A one-dimensional cluster ABCD with contact forces

The real line holds one particle A of mass 2, one particle B of mass 1, one particle C of mass 4 and one particle D of mass 2. H = Σpᵢ²/2mᵢ + Σgᵢⱼδ(xᵢ − xⱼ) over six pairs (ħ = 1), where g(AB) = −2, g(AC) = 1, g(AD) = −4, g(BC) = −1, g(BD) = 1 and g(CD) = −1. Is ABCD stable, and where is the bottom E of its spectrum?

Decimal bounds, including those on the margin of stability, are rounded outwards (lower ones down, upper ones up). Percentages come from the printed bounds.

A pair of reduced mass μ has the cusp exp(−κ|x|), with κ = −μg: κ(AB) = 2 × 2/3 = 4/3, κ(AC) = −1 × 4/3 = −4/3, κ(AD) = 4 × 1 = 4, κ(BC) = 1 × 4/5 = 4/5, κ(BD) = −1 × 2/3 = −2/3 and κ(CD) = 1 × 4/3 = 4/3. So AB is bound at −½ × 4/3 × 2 = −4/3, AD is bound at −½ × 4 × 4 = −8, BC is bound at −½ × 4/5 × 1 = −2/5 and CD is bound at −½ × 4/3 × 1 = −2/3.

Hall–Post: the internal kinetic energy is the sum of the pairs' relative ones with weights (mᵢ + mⱼ)/9, and each weight divides that pair's energy. Dropping the AC and BD repulsion leaves E ≥ −(4/3)/(1/3) − 8/(4/9) − (2/5)/(5/9) − (2/3)/(2/3) = −593/25 = −23.7200.

Barta: E is at least the least Hψ/ψ of any positive ψ. The product ψ of the six cusps cancels every δ, and decays in each gap at the rate a = Σκ of the pairs spanning it. With vᵢ = −∂ᵢ ln ψ/mᵢ, the twelve orderings up to reflection have
ordering | a | v | Hψ/ψ = −Σ½mv² | probability, rounded to sum to 1
ABCD | 4, 14/5, 14/3 | −2, 6/5, −7/15, 7/3 | −53/5 | 0.0095
ABDC | 4, 14/5, 4/5 | −2, 6/5, 1, 1/5 | −29/5 | 0.0555
ACBD | 4, 112/15, 14/3 | −2, −13/15, 14/5, 7/3 | −223/15 | 0.0036
ACDB | 4, 112/15, 22/15 | −2, −13/15, 3, 22/15 | −701/45 | 0.0114
ADBC | 4, 2/3, 4/5 | −2, 5/3, −2/15, 1/5 | −103/15 | 0.2329
ADCB | 4, 2/3, 22/15 | −2, 5/3, −1/5, 22/15 | −119/15 | 0.1270
BACD | 22/15, 14/5, 14/3 | −22/15, −2/3, −7/15, 7/3 | −37/5 | 0.0259
BADC | 22/15, 14/5, 4/5 | −22/15, −2/3, 1, 1/5 | −13/5 | 0.1512
BCAD | 22/15, 2/3, 14/3 | −22/15, 1/5, −2, 7/3 | −53/5 | 0.1089
BDAC | 22/15, 112/15, 4/5 | −22/15, −3, 10/3, 1/5 | −319/15 | 0.0567
CABD | 4/5, 112/15, 14/3 | −1/5, −10/3, 14/5, 7/3 | −185/9 | 0.0178
CBAD | 4/5, 2/3, 14/3 | −1/5, 2/15, −2, 7/3 | −143/15 | 0.1996
The least value, in BDAC, proves E ≥ −319/15 ≥ −21.2667. The probabilities go as 1/Πa, and averaging with their unrounded values gives E ≤ −8.4738.

The v need not be a gradient. Squaring ∂ᵢ + mᵢvᵢ proves E ≥ −max Σ½mv² whenever the separation speeds of two neighbours, before and after their exchange, add up to at least −2g: 4 for AB, −2 for AC, 8 for AD, 2 for BC, −2 for BD and 2 for CD. The optimum rounds to this, with v reversed and negated in mirror images.
ordering | v | Σ½mv²
ABCD | −2, 0.97, −0.34, 2.21 | 9.58575
ABDC | −2.68, 1.31, 1.04, 0.49 | 9.60225
ACBD | −1.14, −0.97, 2.34, 1.91 | 9.5673
ACDB | −1.04, −0.96, 2.49, 0.92 | 9.5481
ADBC | −2.54, 1.62, −0.11, 0.49 | 9.56225
ADCB | −2.47, 1.54, 0.09, 1.49 | 9.59875
BACD | −1.61, −0.58, −0.64, 2.67 | 9.58055
BADC | −1.94, −1.93, 1.84, 0.53 | 9.5541
BCAD | −1.69, 0.18, −1.76, 2.23 | 9.56335
BDAC | −1.06, −2, 2.23, 0.15 | 9.5797
CABD | −0.1, −2.27, 2.35, 1.29 | 9.59825
CBAD | −0.65, −0.52, −1.14, 2.7 | 9.5698
In BCAD, for instance, BC has 1.87 + 0.13 = 2 with CBAD, CA has −1.94 − 0.06 = −2 with BACD and AD has 3.99 + 4.01 = 8 with BCDA. Hence E ≥ −9.60225.

For an upper bound, let the rate in a gap depend freely on the two groups that it separates: a = 4.7 for A–BCD, 1.5 for B–ACD, 1.4 for C–ABD, 4.6 for D–ABC, 4.4 for AB–CD, 6.3 for AC–BD and 1.4 for AD–BC.
ordering | probability, rounded to sum to 1 | v | Σ½mv² | contacts Σga
ABCD | 0.0142 | −2.35, 0.3, −0.05, 2.3 | 10.86 | −9.4 − 4.4 − 4.6 = −18.4
ABDC | 0.0466 | −2.35, 0.3, 1.5, 0.35 | 8.063 | −9.4 + 4.4 − 1.4 = −6.4
ACBD | 0.0099 | −2.35, −0.4, 1.7, 2.3 | 12.58 | 4.7 − 6.3 + 4.6 = 3
ACDB | 0.0304 | −2.35, −0.4, 2.4, 1.5 | 12.73 | 4.7 − 6.3 + 1.5 = −0.1
ADBC | 0.1466 | −2.35, 1.65, 0, 0.35 | 8.490 | −18.8 + 1.4 − 1.4 = −18.8
ADCB | 0.1368 | −2.35, 1.65, −0.025, 1.5 | 9.371 | −18.8 − 1.4 − 1.5 = −21.7
BACD | 0.0445 | −1.5, −1.45, −0.05, 2.3 | 8.523 | −3 + 4.4 − 4.6 = −3.2
BADC | 0.1461 | −1.5, −1.45, 1.5, 0.35 | 5.723 | −3 − 17.6 − 1.4 = −22
BCAD | 0.1398 | −1.5, 0.025, −1.6, 2.3 | 8.976 | −1.5 + 1.4 − 18.4 = −18.5
BDAC | 0.1020 | −1.5, −2.4, 2.45, 0.35 | 13.13 | 1.5 − 25.2 + 1.4 = −22.3
CABD | 0.0333 | −0.35, −2.45, 1.7, 2.3 | 12.98 | 1.4 − 12.6 + 4.6 = −6.6
CBAD | 0.1498 | −0.35, 0, −1.6, 2.3 | 8.095 | −1.4 − 2.8 − 18.4 = −22.6
The unrounded entries give E ≤ −9.0575, and sums of 3, 8 and 24 such functions give −9.1151, −9.1871 and −9.2149 (1.2 s).

Against E ≤ −9.2149, relative gaps are 157% for Hall–Post, 131% for Barta and 3.9% for the unrounded v, whose bound is −9.5747 (30 ms). Dropping the AC repulsion lowers that to −10.530. Dropping the BD repulsion lowers that to −10.581. Uncertified, the optimum's multipliers (and the trial state) give probability 0.130 (0.146) to BADC, 0.136 (0.141) to ADCB and 0.097 (0.138) to CBAD, the trial state's three likeliest orderings, while ⟨δ⟩ is 1.28 (1.11) for AB, 0.51 (0.72) for AC, 3.90 (3.94) for AD, 1.04 (0.96) for BC, 0.78 (0.82) for BD and 1.24 (1.03) for CD.

The same bound on the fragments gives thresholds of at least −8.6979 for C + ABD, −42/5 for AD + BC, at least −8.2095 for B + ACD, −2 for AB + CD, at least −1.7963 for D + ABC, at least −0.8316 for A + BCD and 0 for AC + BD. So ABCD is stable, by at least 0.5170, or about 5.6% of |E|.